Making a bootstrap see the offset charge of a Cooper-pair box with Josephson energy −3 cos φ

An island has H = 4(n − g)² + V in units of e²/2C, with V = −3 cos φ and offset charge g = 0.3. The phase has period 2π, and n = −i d/dφ counts Cooper pairs, with no cut-off. Bound the ground energy E₀.

Bounds, including those on the charging energy, ε and the shift, are rounded outwards (lower ones down, upper ones up). Gaps and percentages come from the printed numbers.

The charging energy is 4n² − 2.4n + 0.36. With u = exp(iφ), n − g has the same commutators as n, so squares alone can't prove more than the ground energy at g = 0. But charges are integers, which makes P = n(n − 1) nonnegative.

Subtracting
  0.9n(n − 1)
leaves the charging energy 3.1n² − 1.5n + 0.36, which is at least 0.1785 for all real n. Its offset can only raise the energy, so E₀ ≥ 0.1785 + min ε, where ε is the local energy of any exp F under 3.1n² + V. Take
  F = 0.6 cos φ
  ∂F = −0.6 sin φ
  ε = −0.558 − 1.14 cos φ + 0.558 cos 2φ
A sum of squares proves ε ≥ −1.41, so E₀ ≥ −1.2315. With more harmonics,
  F = 0.72 cos φ − 0.03 cos 2φ
  ε = −0.8091 − 0.63408 cos φ + 0.43152 cos 2φ − 0.13392 cos 3φ + 0.00558 cos 4φ
Now ε ≥ −1.26, so E₀ ≥ −1.0815. On the charge states −1, 0, 1, 2,
  H = [6.76, −1.5, 0, 0; −1.5, 0.36, −1.5, 0; 0, −1.5, 1.96, −1.5; 0, 0, −1.5, 11.56],
and the vector (0.2, 1, 0.58, 0.07) gives E₀ ≤ −0.8075.

Level L imposes ⟨O†O⟩ ≥ 0 on products of up to L of V's exponentials, or up to L − 1 and one charge, and ⟨O†PO⟩ ≥ 0 on products of up to L − 1. The duals are checked exactly. The gap is the distance to the best upper bound, relative to the shift E₀(g) − E₀(0) ≈ 0.126.

L | free moments | lower bound without P | with P | gap | seconds
1 | 5 | −1.24 | −1.21 | 3.2 | 0.02
2 | 11 | −0.965 | −0.839 | 0.22 | 0.02
3 | 17 | −0.9395 | −0.8120 | 0.0099 | 0.02
4 | 23 | −0.93701 | −0.810797 | 3.2×10⁻⁴ | 0.04
5 | 29 | −0.936831 | −0.8107583 | 8.7×10⁻⁶ | 0.06

A trial state with |n| ≤ 30 gives E₀ ≤ −0.8107572. At g = 0, the last bound without P and a similar trial state put E₀(0) in [−0.936831, −0.9368184], so the shift lies in [0.1260601, 0.1260738]. At level 2 the heaviest term with P is about 2.0 O†PO, with O ≈ 1 − 0.2u − 0.2u⁻¹, rounded to tenths and without any smaller terms.

kept at level 3 (selected cases) | lower bound | part of the full gain
no P | −0.9395 | 0%
only ⟨P⟩ ≥ 0 | −0.9293 | 8.0%
⟨O†PO⟩ with up to one exponential | −0.8296 | 86.2%
everything | −0.8120 | 100%

The last optimum without P has ⟨n⟩ = g and ⟨n(n − 1)⟩ = −0.042, which no integer charge allows.

As the offset varies:

g | E₀, from level 3 and a trial state
0.1 | [−0.9235, −0.9197]
0.2 | [−0.8766, −0.8731]
0.4 | [−0.75599, −0.75562]
0.5 | [−0.73344, −0.73326]